Rydberg blockade on a 34-site patch of the square lattice, at detuning Δ = −1

34 atoms sit on a square grid of spacing 1 (dots are empty):
  .  1  2  .  .  .  .  .
  3  4  5  6  7  .  8  .
  9 10 11 12 13 14 15 16
  . 17 18 19 20 21 22  .
  . 23 24 25 26 27  .  .
  .  . 28 29 30  .  .  .
  . 31 32 33  .  .  .  .
  .  . 34  .  .  .  .  .
A radius of 2.1 blockades 136 pairs. No such pair may be doubly excited. In units of half the Rabi frequency, H = −Σ σˣᵢ − Δk on the allowed configurations, where k counts excited atoms and Δ = −1. Bound the lowest energy E₀.

Bounds, including those on Hψ/ψ, ⟨k⟩ and the cliques' levels, are rounded outwards (lower ones down, upper ones up). Widths come from the printed bounds.

Keeping the blockade only inside the cliques {1,2,5}, {3,4,9,10}, {6,11,12,13,19}, {7}, {8,14,15,16,22}, {17,18,23,24}, {20,21,26,27}, {25,28,29,30,33}, {31,32,34} enlarges the space, which can only lower the energy. Each clique is then a superatom whose drive grows as √size, with lowest level −(−1 + √(1 + 4×5))/2 > −1.792, −(−1 + √(1 + 4×4))/2 > −1.562, −(−1 + √(1 + 4×3))/2 > −1.303 and −(−1 + √(1 + 4×1))/2 > −0.619, so E₀ ≥ −3×1.792 − 3×1.562 − 2×1.303 − 0.619 = −13.287.

Off-diagonal elements are ≤ 0, so E₀ ≥ min Hψ/ψ for any ψ > 0 (Barta). The N(k) configurations with k excitations leave at most F(k) atoms free to be excited. Take ψ = 0.38ᵏ. Then Hψ/ψ (last column) is lowest for an excited set that leaves the most free:
k | N | such a set | its free atoms | F | −k/0.38 + k − 0.38F ≥
0 | 1 | {} | {1…34} | 34 | −12.92
1 | 34 | {16} | {1…7,9…13,17…21,23…34} | 29 | −12.66
2 | 425 | {1,9} | {6,7,8,12…16,18…34} | 25 | −12.77
3 | 2500 | {1,6,9} | {8,14,15,16,18,20…34} | 20 | −12.5
4 | 7353 | {1,9,23,34} | {6,7,8,12…16,19,20,21,22,26,27,29,30} | 16 | −12.61
5 | 10,802 | {1,9,23,29,34} | {6,7,8,12…16,20,21,22,27} | 12 | −12.72
6 | 7559 | {1,6,9,23,29,34} | {8,14,15,16,20,21,22,27} | 8 | −12.83
7 | 2258 | {1,9,16,23,27,29,34} | {6,7,12,13} | 4 | −12.95
8 | 219 | {1,6,8,9,18,21,29,31} | {} | 0 | −13.06
So this ψ gives E₀ ≥ −13.06. From above, ψ = 0.3ᵏ weights the rows by N×0.09ᵏ, mostly k = 0 (10.1%), k = 1 (31.0%), k = 2 (34.9%), k = 3 (18.5%) and k = 4 (4.9%). The unrounded weights give ⟨k⟩ ≥ 1.790, so E₀ ≤ −(−1 + 2/0.3)⟨k⟩ ≤ −10.14.

Now let ψ be any function of k. Barta gives E₀ ≥ −12.65 if every ratio r(k) = ψ(k+1)/ψ(k) has F(k)r(k) ≤ 12.65 + k − k/r(k−1). Rounding each down:
  r(0) = 12.65/34 → 0.372
  r(1) = (12.65 + 1 − 1/0.372)/29 → 0.3779
  r(2) = (12.65 + 2 − 2/0.3779)/25 → 0.3743
  r(3) = (12.65 + 3 − 3/0.3743)/20 → 0.3817
  r(4) = (12.65 + 4 − 4/0.3817)/16 → 0.3856
  r(5) = (12.65 + 5 − 5/0.3856)/12 → 0.3902
  r(6) = (12.65 + 6 − 6/0.3902)/8 → 0.4091
  r(7) = (12.65 + 7 − 7/0.4091)/4 → 0.6348
and finally 12.65 + 8 − 8/0.6348 ≈ 8.0 ≥ 0. This is a tridiagonal eigenproblem with squared off-diagonals (k+1)F(k) = 34, 58, 75, 80, 80, 72, 56, 32. Rayleigh's upper bound replaces F(k) by its mean (k+1)N(k+1)/N(k), giving 34, 2²×425/34 ≈ 50.0, 3²×2500/425 ≈ 52.9, 4²×7353/2500 ≈ 47.1, 5²×10802/7353 ≈ 36.7, 6²×7559/10802 ≈ 25.2, 7²×2258/7559 ≈ 14.6, 8²×219/2258 ≈ 6.21.

Barta's and Rayleigh's bounds, each optimized separately, with parameters counted after symmetry and widths relative to the 10.3655 that driving provably gains:
  ψ(k), from the two tridiagonal eigenvalues (8 parameters): [−12.6439, −10.1901], 24%
  a factor per excited atom (19 parameters, 0.1 s): [−12.4089, −10.3410], 20%
  × a function of k (26 parameters, 0.5 s): [−11.3721, −10.3476], 9.9%
  × a factor per free atom (44 parameters, 2 s): [−10.5107, −10.3648], 1.4%
  eigenvector (all 31,151 configurations): [−10.3656, −10.3655]

Elsewhere ψ(k) gives [−6.87, −6.15] at Δ = −4, [−16.08, −12.48] at Δ = 0, [−25.90, −20.09] at Δ = 2 and [−161.59, −160.31] at Δ = 20. For large Δ the ends approach −8Δ − 32/Δ and −8Δ − 6.21/Δ.